A quantum dot of 14 unit cubes in two layers

Layer 1:
· A B ·
C D E F
G H I J
K L · ·

Layer 2:
· M N ·
· · · ·
· · · ·
· · · ·

Layers are stacked along z, with x to the right and y up the page. Bound the lowest eigenvalue λ of the continuum −∇² in the union of A to N, with ψ = 0 on its surface. Is the seven-point finite-difference eigenvalue a bound here?

Bounds are rounded outwards (lower ones down, upper ones up). Gaps come from the printed bounds.

Enlarging the dot lowers λ, so the enclosing 4×4×2 box gives λ ≥ π²(1/16 + 1/16 + 1/4) ≥ 3.701. The ball of the same volume 14, with a radius just under 1.4952, lies lower too (Faber–Krahn), so λ ≥ π²/1.4952² ≥ 4.414. Along a wall-to-wall chord of length ℓ, the kinetic energy is at least π²/ℓ² per unit probability. Summed over the axis-parallel chords through a point, 1/ℓ² is 1/16 + 1/4 + 1/4 = 9/16 in A; 1/9 + 1/4 + 1/4 = 11/18 in B; 1/16 + 1/16 + 1 = 9/8 in D and H; 1/16 + 1/9 + 1 = 169/144 in C, E, G and I; 1/16 + 1/4 + 1 = 21/16 in F, J and L; 1/9 + 1/4 + 1 = 49/36 in K; and no less in M and N. So λ ≥ 9π²/16 ≥ 5.551.

A plane section, which costs at least its own lowest level (certified separately), can replace two of the chords. Each cube then pays for its section and for the chord normal to it.

normal | sections and their lower bounds | a cheapest cube | λ ≥
x | ADHLM 9.31; BEIN 9.35; CGK 10.96; FJ 12.33 | D: 9.31 + π²/16 | 9.92
y | ABMN 4.93; CDEF, GHIJ 10.48; KL 12.33 | A: 4.93 + π²/16 | 5.54
z | ABCDEFGHIJKL 2.02; MN 12.33 | A: 2.02 + π²/4 | 4.48

The inscribed 4×2×1 box CDEFGHIJ gives λ ≤ 21π²/16 ≤ 12.96. A better trial state mixes the normalized ground states of four boxes, each extended by zero: u₁ on CDEFGHIJ (4×2×1, level 12.96), u₂ on ABDEHI (2×3×1, level 13.44), u₃ on CDGHKL (2×3×1, level 13.44) and u₄ on ABMN (2×1×2, level 14.81). Where they overlap, (∫uᵢuⱼ, ∫∇uᵢ·∇uⱼ) is (0.687, 7.97) for u₁u₂; (0.486, 5.64) for u₁u₃; (0.193, 1.46) for u₂u₃; (0.214, 1.30) for u₂u₄. These are rounded to the safe side, and ψ = 5u₁ + 10u₂ + 7u₃ + 5u₄ has ∫ψ² ≥ 350.14 and ∫|∇ψ|² ≤ 4223.01, so λ ≤ 12.07.

Hersch's method gives each shared face its own number p, and adds p∫ψ² over that face to the energy on one side and −p∫ψ² on the other, which changes nothing in total. Each cube then separates into intervals with these Robin coefficients at their ends (∞ at walls), and λ is at least the lowest cube's level. The table gives each interval's two coefficients and its ground state, with rounded constants and coordinates measured within the cube, and adds up the exact levels, each rounded down.

cube | x ends: ground state | y | z | level ≥
A | (∞, 0): sin(πx/2) | (0.6, ∞): sin(1.88(1−y)) | (∞, 1.5): sin(2.17z) | 2.46 + 3.53 + 4.72 = 10.71
B | (0, ∞): cos(πx/2) | (0.6, ∞): sin(1.88(1−y)) | (∞, 1.5): sin(2.17z) | 2.46 + 3.53 + 4.72 = 10.71
C | (∞, −1.8): sinh(1.68x) | (0.7, ∞): sin(1.92(1−y)) | (∞, ∞): sin(πz) | −2.82 + 3.68 + 9.86 = 10.72
D | (1.8, 0): cos(1.04(1−x)) | (0.7, −0.6): sinh(0.557y + 1.1) | (∞, ∞): sin(πz) | 1.09 − 0.31 + 9.86 = 10.64
E | (0, 1.9): cos(1.06x) | (0.7, −0.6): sinh(0.557y + 1.1) | (∞, ∞): sin(πz) | 1.12 − 0.31 + 9.86 = 10.67
F | (−1.9, ∞): sinh(1.80(1−x)) | (1, ∞): sin(2.03(1−y)) | (∞, ∞): sin(πz) | −3.24 + 4.11 + 9.86 = 10.73
G | (∞, −0.6): sin(1.05x) | (1.1, −0.7): sinh(0.572y + 0.58) | (∞, ∞): sin(πz) | 1.10 − 0.33 + 9.86 = 10.63
H | (0.6, 0.4): cos(0.956x − 0.56) | (1.7, −0.7): sinh(0.378y + 0.23) | (∞, ∞): sin(πz) | 0.91 − 0.15 + 9.86 = 10.62
I | (−0.4, 0.7): sin(0.135(1−x) + 0.19) | (∞, −0.7): sin(0.921y) | (∞, ∞): sin(πz) | 0.01 + 0.84 + 9.86 = 10.71
J | (−0.7, ∞): sin(0.921(1−x)) | (∞, −1): y | (∞, ∞): sin(πz) | 0.84 + 9.86 = 10.70
K | (∞, −0.6): sin(1.05x) | (∞, −1.1): sinh(0.553y) | (∞, ∞): sin(πz) | 1.10 − 0.31 + 9.86 = 10.65
L | (0.6, ∞): sin(1.88(1−x)) | (∞, −1.7): sinh(1.55y) | (∞, ∞): sin(πz) | 3.53 − 2.42 + 9.86 = 10.97
M | (∞, 0): sin(πx/2) | (∞, ∞): sin(πy) | (−1.5, ∞): sinh(1.29(1−z)) | 2.46 + 9.86 − 1.66 = 10.66
N | (0, ∞): cos(πx/2) | (∞, ∞): sin(πy) | (−1.5, ∞): sinh(1.29(1−z)) | 2.46 + 9.86 − 1.66 = 10.66

Hence λ ≥ 10.62, set by H, which beats the planes' 9.92. Subdividing tightens this. Each row below uses the optimal p on its grid for the lower bound, and Rayleigh–Ritz with piecewise triquadratic functions for the upper one. Graded parts grow as 1:3:5 from both ends.

parts per side | numbers p | functions | lower | upper | gap/upper | time
1 | 19 | 39 | 10.69 | 11.60 | 7.8% | 10 ms
2 equal | 244 | 567 | 10.93 | 11.46 | 4.6% | 40 ms
4 equal | 2320 | 5775 | 11.15 | 11.38 | 2.0% | 0.5 s
4 graded | 2320 | 5775 | 11.21 | 11.37 | 1.4% | 0.5 s
6 graded | 8244 | 20999 | 11.277 | 11.356 | 0.70% | 3.9 s

On a box, the seven-point Laplacian always underestimates λ. On this region it gives, in floating point:

spacing | inner points | eigenvalue | verdict
1/2 | 39 | 10.045 | too low
1/3 | 200 | 10.878 | too low
1/4 | 567 | 11.139 | too low
1/6 | 2255 | 11.297 | inside the enclosure
1/8 | 5775 | 11.340 | inside the enclosure

So it is not an upper bound, and these grids don't refute it as a lower one.